A ladder of bounds on the lowest ¹Σ⁺, ³Σ⁺ and ³Π levels of LiHeH⁴⁺ (line with spacings R and 2R, R = 1.25 bohr)

Two electrons move in the continuum around fixed nuclei: Li, H and He lie on a line in that order, with spacings R and 2R, where R = 1.25. In atomic units Ĥ = h₁ + h₂ + 1/r₁₂, with h = −∇²/2 − 3/r_Li − 1/r_H − 2/r_He. Energies omit the nuclear repulsion, 3/1.25 + 2/2.5 + 6/3.75 = 4.8. The point group is C∞v, of whose rotations about the z axis only multiples of 45° are used to sort the states. In each of the sectors ¹Σ⁺ (totally symmetric), ³Σ⁺ and ³Π (transforming like x), the levels are E₀ ≤ E₁ ≤ …, with each multiplet counted once. Enclose E₀.

Bounds are rounded outwards (lower ones and ρ down, upper ones up). Percentage gaps come from the printed numbers.

The simplest bound unites the centres. With the hydrogen-like g_A = −∇²/2 − 6/r_A, h = (1/2)g_Li + (1/6)g_H + (1/3)g_He, so dropping the repulsion and filling each g's shells gives at least −36 for singlets (1s²) and −22.5 for triplets (1s 2s). The states of h below −1.17 are counted by the eigenvalues above 1 of its Birman–Schwinger kernel. Expanding that in 1518 Sturmians, with a bound on the rest, shows that eigenvalue number 18 is at most 0.971, so there are only 17: 7×σ + 4×π + δ. Gaussian orbitals |i⟩ approximate those, and 5×σ + 2×π more allow for correlation. Bounds on their residuals prove h ≥ Σ eᵢ|i⟩⟨i| − 1.17(1 − P), where P projects on all 26. These are the main ones used below, with their radius about the centre of charge, their mean inverse distance from each kind of centre (which shows where they sit) and their e:

orbital | √⟨r²⟩ | ⟨1/r_Li⟩ | ⟨1/r_H⟩ | ⟨1/r_He⟩ | e
1σ | 1.52 | 2.98 | 0.84 | 0.27 | −5.854
2σ | 2.19 | 0.35 | 0.56 | 1.71 | −3.251
3σ | 1.47 | 0.82 | 1.31 | 0.68 | −2.975
1π | 1.91 | 0.81 | 0.68 | 0.29 | −2.285
4σ | 2.6 | 0.80 | 0.50 | 0.25 | −2.018
5σ | 2.1 | 0.58 | 0.63 | 0.65 | −1.688
2π | 2.5 | 0.41 | 0.46 | 0.50 | −1.678
3π | 3.2 | 0.40 | 0.43 | 0.39 | −1.277
4π | 3.5 | 0.40 | 0.36 | 0.30 | −1.212

¹Σ⁺ has 12·13/2 (σ⊗σ) + 6·7/2 (π⊗π) + 1·2/2 (δ⊗δ) = 100 configurations. ³Σ⁺ has 12·11/2 (σ⊗σ) + 6·5/2 (π⊗π) = 81 configurations. ³Π has 12·6 (σ⊗π) + 6·1 (π⊗δ) = 78 configurations. Without repulsion a configuration has its bare energy, the sum of its e. A state with an electron outside P is only known to lie above −5.854 − 1.17 = −7.024, a ceiling on every bound from these orbitals. Bazley's projection restores part of the repulsion: by Cauchy–Schwarz, 1/r₁₂ is at least the operator that is (Q r₁₂ Q)⁻¹ on a set Q of configurations and 0 elsewhere, so that replacement lowers every level.

Alone in Q, a configuration is lifted by 1/⟨r₁₂⟩, which is less than its true ⟨1/r₁₂⟩, while the others stay at their bare energies. The lowest few are:

sector | configuration | bare | ⟨r₁₂⟩ | bare + 1/⟨r₁₂⟩ | ⟨1/r₁₂⟩
¹Σ⁺ | (1σ)² | −5.854 − 5.854 = −11.708 | 0.7361 | −10.35 | 1.86
¹Σ⁺ | 1σ 2σ | −5.854 − 3.251 = −9.105 | 3.374 | −8.81 | 0.357
¹Σ⁺ | 1σ 3σ | −5.854 − 2.975 = −8.829 | 1.827 | −8.28 | 0.836
¹Σ⁺ | 1σ 4σ | −5.854 − 2.018 = −7.872 | 1.818 | −7.32 | 0.772
³Σ⁺ | 1σ 2σ | −5.854 − 3.251 = −9.105 | 3.388 | −8.81 | 0.336
³Σ⁺ | 1σ 3σ | −5.854 − 2.975 = −8.829 | 1.930 | −8.31 | 0.668
³Σ⁺ | 1σ 4σ | −5.854 − 2.018 = −7.872 | 1.871 | −7.34 | 0.642
³Σ⁺ | 1σ 5σ | −5.854 − 1.688 = −7.542 | 2.669 | −7.17 | 0.484
³Π | 1σ 1π | −5.854 − 2.285 = −8.139 | 1.660 | −7.54 | 0.724
³Π | 1σ 2π | −5.854 − 1.678 = −7.532 | 3.112 | −7.21 | 0.393
³Π | 1σ 3π | −5.854 − 1.277 = −7.131 | 3.185 | −6.82 | 0.402
³Π | 1σ 4π | −5.854 − 1.212 = −7.066 | 3.396 | −6.77 | 0.371

With Q made of all configurations of the lowest orbitals (26 s in all), each sector's first two levels are bounded as follows:

orbitals | size of Q in ¹Σ⁺ | E₀ ≥ | E₁ ≥ | size of Q in ³Σ⁺ | E₀ ≥ | E₁ ≥ | size of Q in ³Π | E₀ ≥ | E₁ ≥
1 | 1 | −10.350 | −9.105 | 0 | −9.105 | −8.829 | 0 | −8.139 | −7.532
2 | 3 | −10.348 | −8.829 | 1 | −8.829 | −8.810 | 0 | −8.139 | −7.532
3 | 6 | −10.326 | −8.808 | 3 | −8.810 | −8.232 | 0 | −8.139 | −7.532
5 | 7 | −10.322 | −8.808 | 3 | −8.810 | −8.232 | 3 | −7.536 | −7.532
7 | 16 | −10.290 | −8.807 | 10 | −8.809 | −8.207 | 5 | −7.532 | −7.532
12 | 25 | −10.286 | −8.806 | 16 | −8.808 | −8.205 | 14 | −7.530 | −7.184
17 | 39 | −10.283 | −8.806 | 27 | −8.808 | −8.203 | 32 | −7.519 | −7.178
20 | 66 | −10.237 | −8.805 | 51 | −8.806 | −8.190 | 44 | −7.517 | −7.178
26 | 100 | −10.149 | −8.804 | 81 | −8.806 | −8.174 | 78 | −7.497 | −7.164

For a normalized ψ of K symmetrized correlated Gaussians, λ = ⟨Ĥ⟩ is an upper bound and r = (Ĥ − λ)ψ is the residual. If λ < ρ ≤ E₁, then (Ĥ − E₀)(Ĥ − ρ) ≥ 0, which gives Temple's E₀ ≥ λ − ‖r‖²/(ρ − λ). Even with half its kinetic energy, h is certified to stay above −12. So with T the electrons' kinetic energy and any s > 0, Ĥ + c ≥ (T + s)/2 for c = 24 + s/2. Dividing the product by Ĥ + c discounts the residual's short wavelengths, and gives the weighted bound E₀ ≥ λ − μ(ρ + c)/(ρ − λ) for a certified μ ≥ 2⟨r|(T + s)⁻¹|r⟩. Both norms are rounded up far enough to cover the rounding of λ.

¹Σ⁺ has ρ = −8.804, s = 5 and c = 26.5:

K | λ | ‖r‖² | μ | Temple's bound | weighted bound | seconds
4 | −9.941 | 23.0 | 0.124 | −30.2 | −11.871 | 0.2
8 | −9.991 | 13.2 | 0.0313 | −21.2 | −10.458 | 0.3
16 | −10.0033 | 7.99 | 0.00654 | −16.67 | −10.0998 | 0.7
32 | −10.0057 | 2.74 | 0.000756 | −12.29 | −10.0169 | 1.6
64 | −10.00604 | 0.952 | 7.08×10⁻⁵ | −10.799 | −10.00709 | 4.7
128 | −10.0060739 | 0.467 | 4.98×10⁻⁶ | −10.395 | −10.0061473 | 14
256 | −10.00607552 | 0.300 | 6.64×10⁻⁷ | −10.256 | −10.00608530 | 48

In the last row ρ − λ = 1.20207552, so the weighted bound subtracts 6.64×10⁻⁷·17.696/1.20207552 ≤ 0.00000978.

³Σ⁺ has ρ = −8.174, s = 5 and c = 26.5:

K | λ | ‖r‖² | μ | Temple's bound | weighted bound | seconds
4 | −8.678 | 20.9 | 0.196 | −50.2 | −15.805 | 0.2
8 | −8.770 | 13.5 | 0.0512 | −31.5 | −10.345 | 0.4
16 | −8.7971 | 7.33 | 0.0126 | −20.6 | −9.1677 | 0.9
32 | −8.8023 | 3.50 | 0.00202 | −14.38 | −8.8613 | 1.9
64 | −8.80329 | 1.51 | 0.000231 | −11.21 | −8.81002 | 4.8
128 | −8.803377 | 0.531 | 1.83×10⁻⁵ | −9.648 | −8.803910 | 13
256 | −8.8033836 | 0.284 | 2.31×10⁻⁶ | −9.255 | −8.8034509 | 43

In the last row ρ − λ = 0.6293836, so the weighted bound subtracts 2.31×10⁻⁶·18.326/0.6293836 ≤ 0.0000673.

³Π has ρ = −7.164, s = 5 and c = 26.5 (its Gaussians also reach ³Φ, which Bazley's bound puts above −7.024):

K | λ | ‖r‖² | μ | Temple's bound | weighted bound | seconds
4 | −7.411 | 16.4 | 0.0989 | −73.9 | −15.154 | 0.3
8 | −7.456 | 10.7 | 0.0408 | −44.1 | −10.158 | 0.6
16 | −7.478 | 5.90 | 0.0113 | −26.3 | −8.174 | 1.6
32 | −7.483 | 3.19 | 0.00233 | −17.5 | −7.625 | 3.4
64 | −7.4845 | 1.42 | 0.000323 | −11.92 | −7.5040 | 7.9
128 | −7.48462 | 0.573 | 5.39×10⁻⁵ | −9.28 | −7.48788 | 22
256 | −7.484642 | 0.358 | 1.46×10⁻⁵ | −8.61 | −7.485523 | 67

In the last row ρ − λ = 0.320642, so the weighted bound subtracts 1.46×10⁻⁵·19.336/0.320642 ≤ 0.000881.

Here are the lower bounds together. In brackets is each one's gap to the best upper bound, relative to the ionization energy (the ion's ground energy, from a separate trial function, less this level's upper bound: −5.853 + 10.006 = 4.153 for ¹Σ⁺, −5.853 + 8.803 = 2.950 for ³Σ⁺, −5.853 + 7.484 = 1.631 for ³Π).

method | ¹Σ⁺ | ³Σ⁺ | ³Π
united centres | −36 (626%) | −22.5 (464%) | −22.5 (921%)
bare | −11.708 (41%) | −9.105 (10%) | −8.139 (40%)
Bazley, one configuration | −10.350 (8.3%) | −8.829 (0.87%) | −7.537 (3.2%)
Bazley, 26 orbitals | −10.149 (3.4%) | −8.806 (0.089%) | −7.497 (0.76%)
Temple | −10.256 (6.0%) | −9.255 (15%) | −8.61 (69%)
weighted | −10.00608530 (0.00024%) | −8.8034509 (0.0023%) | −7.485523 (0.054%)
E₀ ∈ | [−10.00608530, −10.00607552] | [−8.8034509, −8.8033836] | [−7.485523, −7.484642]

³Σ⁺ − ¹Σ⁺ is in [1.20262462, 1.20270170], and the first row whose bound on ³Σ⁺ proves that order is "bare". ³Π − ¹Σ⁺ is in [2.52055252, 2.52144330], and the first row whose bound on ³Π proves that order is "bare". Adding 4.8 for the centres puts ¹Σ⁺ above −5.207, at least 2.015 above separated ground-state Li⁺ + He²⁺ + H⁺ (at most −(3 − 5/16)² ≤ −7.222, by a screened 1s² trial function). Adding 4.8 for the centres puts ³Σ⁺ above −4.004, at least 2.496 above separated ground-state Li²⁺ + He⁺ + H⁺ (−9/2 − 2 = −6.5). The lowest triplet is ³Σ⁺, as the same methods give ³Π ≥ −7.485523 and at least −7.024 in every other sector. The last trial functions have these means, which are not bounds (Σ runs over the electrons, and equivalent centres are averaged):

state | kinetic energy | r₁₂ | 1/r₁₂ | Σ1/r_Li | Σ1/r_H | Σ1/r_He
¹Σ⁺ | 7.186 | 0.877 | 1.542 | 5.304 | 1.728 | 0.547
³Σ⁺ | 6.387 | 3.67 | 0.285 | 3.265 | 1.272 | 2.204
³Π | 5.303 | 2.14 | 0.570 | 3.565 | 1.452 | 0.606